Two qubits, and one mode with transverse coupling

With Pauli matrices X, Y, Z and an untruncated oscillator a, in units of a's quantum,
H = 0.25(Z₁ + Z₂) + a†a + 0.6(X₁ − X₂)(a + a†).
Bound the ground energy E from below, by sums of squares and by constraints on the ground state's moments.

Bounds are rounded outwards (lower ones down, upper ones up). Gaps and percentages come from the printed numbers, unless stated otherwise.

H is real and commutes with Z₁Z₂(−1)^(a†a) and the relabelling (2 → 1, 1 → 2, a → −a). A Ritz state with up to 16 quanta gives E ≤ −1.501300, which is S ≈ 1.00 below the uncoupled level at −0.500. Dropping the square A†A with A = 0.6(X₁ − X₂) + a leaves −0.72 + 0.25(Z₁ + Z₂) + 0.72X₁X₂, so E ≥ −1.5966, a gap of 0.095 S.

Any other squares A†A may be dropped too, if what remains acts on the qubits alone. Letting A combine a, a† and qubit operators of the same symmetry gives −1.5235, closing 77% of that gap. Further terms in A, the best pair first, with the runners-up in brackets:
X₁X₂a and X₁X₂a†: −1.5033, 98% closed (in their place, the pair with Z₁Z₂a would reach about −1.5151 and that with Y₁Y₂a −1.5156).
Y₁Y₂a and Y₁Y₂a†: −1.5025, 99% closed (in their place, the pair with Z₁Z₂a would reach about −1.5025 and that with (Z₁a + Z₂a) −1.5033).
(Z₁a + Z₂a) and (Z₁a† + Z₂a†): −1.50161, 99.7% closed (in their place, the pair with (i(X₁Y₂a + Y₁X₂a)) would reach about −1.50161 and that with Z₁Z₂a −1.50242).

Pruned and rounded, such a certificate is H = R + Σ Qᵢⱼvᵢ†vⱼ, with Q positive semidefinite and given by its lower triangle:
v = (X₁ − X₂, i(Y₁ − Y₂), X₁Z₂ − Z₁X₂, a, a†),
Q = [0.369; −0.072, 0.078; 0.021, −0.064, 0.059; 0.574, −0.041, −0.035, 0.977; 0.026, −0.041, 0.035, 0, 0.023].
Expanding reproduces H's terms with oscillators, here up to adjoints and relabelling:
X₁a: 0.574 + 0.026 = 0.6
a†a: 0.977 + 0.023 = 1
iY₁a: 0.041 − 0.041 = 0
X₁Z₂a: −0.035 + 0.035 = 0
What remains is R = −1.035 + 0.064(Z₁ + Z₂) + 0.482X₁X₂ + 0.274Y₁Y₂ − 0.256Z₁Z₂, whose lowest eigenvalue gives E ≥ −1.536. This short version closes 64% of the first gap.

Allowing every A that is linear in the oscillator is the same as minimizing ⟨H⟩ over moments of degree 2 with all ⟨A†A⟩ ≥ 0, and gives −1.50161. An eigenstate also has ⟨[H, O]⟩ = 0, which that optimum violates. Of the most violated cases, these four gain most, with shares from unrounded bounds:
[H, X₁Z₂a] = −0.6Z₂ + 0.6iX₁Y₂ − X₁Z₂a + 0.5iY₁Z₂a + 1.2i(X₁Y₂a² + X₁Y₂a†a) has the mean −0.030. Imposed alone, it closes under 1% of what is left.
[H, iY₁a] = −0.6Z₁ + 0.6iY₁X₂ + 0.5X₁a − iY₁a − 1.2(Z₁a² + Z₁a†a) has the mean 0.030. Imposed alone, it closes under 1% of what is left.
[H, X₁X₂a²] = 1.2(X₁a − X₂a) − 2X₁X₂a² + 0.5i(X₁Y₂a² + Y₁X₂a²) has the mean −0.022. Imposed alone, it closes under 1% of what is left.
[H, iY₁Z₂a] = −0.6(Y₁Y₂ + Z₁Z₂) + 0.5X₁Z₂a − iY₁Z₂a − 1.2(Y₁Y₂a² + Y₁Y₂a†a + Z₁Z₂a² + Z₁Z₂a†a) has the mean 0.0016. Imposed alone, it closes under 1% of what is left.
A ground state has ⟨O†[H, O]⟩ ≥ 0 as well, since O cannot lower its energy. One case limits the fourth moment:
O = a²: ⟨1.2(X₁a†²a − X₂a†²a) + 2a†²a²⟩ ≤ 0.

In the table O runs over the products whose commutator fits the degree, and ⟨Oᵢ†[H, Oⱼ]⟩ is a positive matrix. A row keeps the bound from a subset of its constraints if that came out higher.
constraints | moments | lower bound | gap/S | time
degree 2: squares | 19 | −1.50161 | 3.1e-4 | 8 ms
and [H, O] | 19 | −1.50155 | 2.5e-4 | 9 ms
and O†[H, O] | 19 | −1.50143 | 1.3e-4 | 20 ms
degree 4: squares alone | 44 | −1.50161 | 3.1e-4 | 20 ms
and O†[H, O] for O = a² | 44 | −1.50161 | 3.1e-4 | 20 ms
and [H, O] | 44 | −1.501347 | 4.7e-5 | 30 ms
and O†[H, O] | 44 | −1.501347* | 4.7e-5 | 70 ms
*Proved, but the solver was too inaccurate to tell whether these constraints give more.
Squares of degree 4 alone gain nothing, as their quartic terms cannot cancel. The solver's residuals are bounded with the ground state's ‖aᵏψ‖ ≤ 1.2ᵏ, which follows from taking those powers for O. Maximizing ⟨H⟩ under the last row's constraints gives E ≤ −1.501203 with no trial state.

With ⟨H⟩ held below the Ritz bound, the sixth row encloses these moments of the equal mixture of ground states:
moment | first row's optimum (uncertified) | proved
⟨Z₁⟩ | −0.247 | [−0.249, −0.245]
⟨X₁a⟩ | −1.126 | [−1.124, −1.121]
⟨a²⟩ | 1.351 | [1.345, 1.349]
⟨a†a⟩ | 1.324 | [1.314, 1.318]